Bounds on the magnetization curve of the spin-1/2 Heisenberg antiferromagnet on the stacked breathing kagome lattice, J = (1, 2/3, 1/2)

Spins 1/2 sit on the infinite stacked breathing kagome lattice (identical layers directly above each other). Its 3D cell has three sites (A1 to A3), and A2(1,−1,0) is A2 shifted by (1,−1,0) cells. Each cell's nine bonds form three symmetry classes:
class 1, J₁ = 1: A1–A2, A1–A3, A2–A3 (in a layer, making triangles)
class 2, J₂ = 2/3: A1–A2(1,−1,0), A1–A3(0,−1,0), A2–A3(−1,0,0) (in a layer, making triangles)
class 3, J₃ = 1/2: A1–A1(0,0,1), A2–A2(0,0,1), A3–A3(0,0,1) (between layers, making chains)
H = Σ J Sᵢ·Sⱼ − h Σ Sᶻᵢ counts each bond once, with ħ = 1. Bound the ground-state energy per site e at every h ≥ 0, and the field h* at which all spins become polarized.

Decimal bounds and ranges are rounded outwards (lower ends down, upper ends up). Gaps and the trial energy's size come from the rounded bounds.

Let c₁, c₂, c₃ be the mean of ⟨S·S⟩ over each class, and m that of ⟨Sᶻ⟩. Then e = c₁ + (2/3)c₂ + (1/2)c₃ − hm. A piece with total spin T has Tᶻ ≤ T, so any rising line under its levels, plotted against T, is an operator inequality in Tᶻ. Averaged over the piece's symmetry copies, it holds for these means in any state. S₁, S₂, … are a piece's spins as listed, and a sum of spins shares its letter with its quantum number.

The bond A1–A2 has levels −3/4, 1/4 at T = 0, 1, so c₁ ≥ max[−3/4, 2m − 3/4].
The bond A1–A2(1,−1,0) likewise gives c₂ ≥ max[−3/4, 2m − 3/4].
The bond A1–A1(0,0,1) likewise gives c₃ ≥ max[−3/4, 2m − 3/4].
(a) On the triangle {A1, A2, A3}, T = S₁+S₂+S₃ gives S₁·S₂ + S₁·S₃ + S₂·S₃ = (1/2)T(T+1) − 9/8. Its lowest level for each T is −3/4, 3/4 at T = 1/2, 3/2, and Tᶻ averages to 3m. So
  3c₁ ≥ max[−3/4, (9/2)m − 3/2].
(b) The triangle {A1, A3(0,−1,0), A2(1,−1,0)} has the levels of (a), and Tᶻ averages to 3m. So
  3c₂ ≥ max[−3/4, (9/2)m − 3/2].
(c) On the 5-site piece {A1, A1(0,0,1), A1(0,0,−1), A2, A3}, K = S₄+S₅, L = S₂+S₃+K and T = S₁+L give 2S₁·L + S₄·S₅ = T(T+1) − L(L+1) + (1/2)K(K+1) − 3/2. Its lowest level for each T is −11/4, −11/4, 9/4 at T = 1/2, 3/2, 5/2, and Tᶻ averages to 5m. So
  5c₁ + 4c₃ ≥ max[−11/4, 25m − 41/4].

Minimizing e under these, with c₁ ≤ 1/4, c₂ ≤ 1/4, c₃ ≤ 1/4 and |m| ≤ 1/2, gives a broken line:
h | optimal c₁, c₂, c₃ | optimal m | e ≥
0 to 25/16 | −1/4, −1/4, −3/8 | 1/6 | −29/48 − (1/6)h
25/16 to 7/2 | −29/124, −29/124, −49/124 | 11/62 | −437/744 − (11/62)h
above 7/2 | 1/4, 1/4, 1/4 | 1/2 | 13/24 − (1/2)h
As e is concave in h, and its slope is at least −1/2, only the corners need proof, each by a positive combination of the inequalities:
  h = 0: e = (3/8)c₁ + (2/3)c₂ + (1/8)(5c₁ + 4c₃) ≥ −3/32 − 1/6 − 11/32 = −29/48
  h = 25/16: e = (3/16)(2c₁ − 3m) + (1/3)(2c₂ − 3m) + (1/8)(5c₁ + 4c₃) ≥ −3/16 − 1/3 − 11/32 = −83/96
  h = 7/2: e = (1/2)(c₃ − 2m) + (1/2)(2c₁ − 3m) + (1/3)(2c₂ − 3m) ≥ −3/8 − 1/2 − 1/3 = −29/24

Trial states give upper bounds. In the cone state the spins have azimuth 0° at A1, 120° at A2, 240° at A3, advancing by 0°, 0° and 180° per cell along the axes, and one polar angle θ. So e ≤ −(1/3) sin²θ + (13/24) cos²θ − (1/2)h cos θ, which is least at cos θ = (2/7)h, up to 1.
State 1 has all spins up: c₁ = 1/4, c₂ = 1/4, c₃ = 1/4 and m = 1/2, so e ≤ 13/24 − (1/2)h.

The pieces are added one at a time below. Gaps are relative to 0.333, the size of the trial energy at h = 0. The last column is what the inequalities allow once e is at most the trial energy, before that is rounded.
h | e ≥ from bonds | with (a) | with (b) | with (c) | e ≤ | gap | m over its saturated value
0 | −1.625 | −1.125 | −0.792 | −0.605 | −0.333 (cone) | 82% | ≤ 0.50
0.5 | −1.625 | −1.125 | −0.792 | −0.688 | −0.351 (cone) | 101% | ≤ 0.58
1 | −1.625 | −1.125 | −0.792 | −0.771 | −0.404 (cone) | 110% | ≤ 0.65
1.5 | −1.625 | −1.125 | −0.875 | −0.855 | −0.494 (cone) | 108% | ≤ 0.72
2 | −1.625 | −1.125 | −0.959 | −0.943 | −0.619 (cone) | 97% | 0.01 to 0.79
2.5 | −1.625 | −1.153 | −1.042 | −1.031 | −0.779 (cone) | 76% | 0.14 to 0.86
3 | −1.625 | −1.237 | −1.125 | −1.120 | −0.976 (cone) | 43% | 0.24 to 0.93

Above h = 7/2 the lower bound equals the polarized state's energy, so h* ≤ 7/2 = 3.5. The cone is lower than that state up to h = 7/2. So h* = 7/2 exactly.